Temple and Schur bounds for Cr₄ as an open chain of 4

All 4 sites are Cr³⁺ (s = 3/2). H = Σ J Sᵢ·Sⱼ over 3 bonds (model values, cm⁻¹):
J = 20 on 1–2, 2–3
J = 16 on 3–4
Bound E(S), the lowest energy of total spin S, and find the ground state's spin.

Bounds are rounded outwards (lower ones down, upper ones up), and the squared elements w and the terms of Schur's sum are rounded up. Errors and differences come from the printed numbers.

With S(…) summing spins, H is H₀ = 20 S(1,3)·S₂ plus V = 16 S₃·S₄. If S(1,3) and S(1,2,3) have spins a and b, H₀ has Kambe's levels ε = −10 a(a+1) + 10 b(b+1) − 37.5. Also 16 S₃·S₄ ≥ −16×(3/2)×(3/2 + 1) = −60.

By Weyl, a sector's nth level is at least its nth ε − 60; ρ is this bound for n = 2. Its first Kambe state has ⟨H⟩ = η ≥ E, where each bond of V adds J × projection factors × the dot product of the groups it joins. V's squared elements w to other states follow from 6j symbols, and only nonzero ones are listed. Temple gives E ≥ η − Σw/(ρ − η) if η < ρ. The Schur complement gives E ≥ L if L < ρ and Σ w/(ε − 60 − L) ≤ η − L.

S = 0, 4 multiplets: (a, b) = (3, 3/2) at ε = −120, (2, 3/2) at −60, (1, 3/2) at −20, (0, 3/2) at 0.
  η = −120 + 16×(4/5)×(−15/4) = −168, and ρ = −120.
  To (2, 3/2) at −60: w = 16²×63/80 = 201.6
  Temple: E ≥ −168 − 201.6/48 ≥ −172.20.
  Schur: L = −171.89 works, as 201.6/51.89 ≤ 3.886 ≤ 3.89.

S = 1, 9 multiplets: (a, b) = (3, 3/2) at ε = −120, (2, 1/2) at −90, (3, 5/2) at −70, (2, 3/2) at −60, …
  η = −120 + 16×(4/5)×(−11/4) = −155.2, and ρ = −150.
  To (2, 1/2) at −90: w = 16²×7/8 = 224
  To (3, 5/2) at −70: w = 16²×9/25 = 92.16
  To (2, 3/2) at −60: w = 16²×847/2000 < 108.5
  To (2, 5/2) at −10: w = 16²×9/1000 = 2.304
  Temple: E ≥ −155.2 − 426.964/5.2 ≥ −237.31, worse than Weyl's −180.
  Schur: L = −170.55 works, as 224/20.55 + 92.16/40.55 + 108.5/50.55 + 2.304/100.55 ≤ 10.901 + 2.273 + 2.147 + 0.023 = 15.344 ≤ 15.35.

S = 2, 11 multiplets: (a, b) = (3, 3/2) at ε = −120, (2, 1/2) at −90, (3, 5/2) at −70, (2, 3/2) at −60, …
  η = −120 + 16×(4/5)×(−3/4) = −129.6, and ρ = −150.
  To (2, 1/2) at −90: w = 16²×63/40 = 403.2
  To (3, 5/2) at −70: w = 16²×21/25 = 215.04
  To (2, 3/2) at −60: w = 16²×63/2000 = 8.064
  To (2, 5/2) at −10: w = 16²×21/1000 = 5.376
  Temple fails, as η ≥ ρ.
  Schur: L = −164.31 works, as 403.2/14.31 + 215.04/34.31 + 8.064/44.31 + 5.376/94.31 ≤ 28.177 + 6.268 + 0.182 + 0.058 = 34.685 ≤ 34.71.

S = 3, 10 multiplets: (a, b) = (3, 3/2) at ε = −120, (3, 5/2) at −70, (2, 3/2) at −60, (1, 3/2) at −20, …
  η = −120 + 16×(4/5)×(9/4) = −91.2, and ρ = −130.
  To (3, 5/2) at −70: w = 16²×24/25 = 245.76
  To (2, 3/2) at −60: w = 16²×567/2000 = 72.576
  To (2, 5/2) at −10: w = 16²×3/125 = 6.144
  Temple fails, as η ≥ ρ.
  Schur: L = −136.1 works, as 245.76/6.1 + 72.576/16.1 + 6.144/66.1 ≤ 40.289 + 4.508 + 0.093 = 44.89 ≤ 44.9.

Diagonalization certifies −170.4609 ≤ E(0) ≤ −170.4608. Errors from that upper end, relative to η − E ≈ −168 + 170.4608 = 2.4608, with Schur and Ritz keeping the lowest Kambe states exactly:
  Weyl: ≥ −180 (388%)
  Temple: ≥ −172.20 (71%)
  1 state: ≥ −171.89 (58%), ≤ −168 (100%)
  2 states: ≥ −170.529 (2.8%), ≤ −170.33 (5.3%)
  3 states: ≥ −170.4647 (0.16%), ≤ −170.4543 (0.26%)
Second-order perturbation theory, −168 − 201.6/60 ≈ −171.36, is too low by 37% of η − E.

For other spins Weyl gives E(4) ≥ −130 from (3, 5/2), E(5) ≥ −60 from (3, 7/2), E(6) ≥ 30 from (3, 9/2). That leaves S = 0 and 1 open. With every sector diagonalized, E(0) ≤ −170.4608 and any other spin has E ≥ −162.221, so 0 is lowest, by at least 8.2398 cm⁻¹.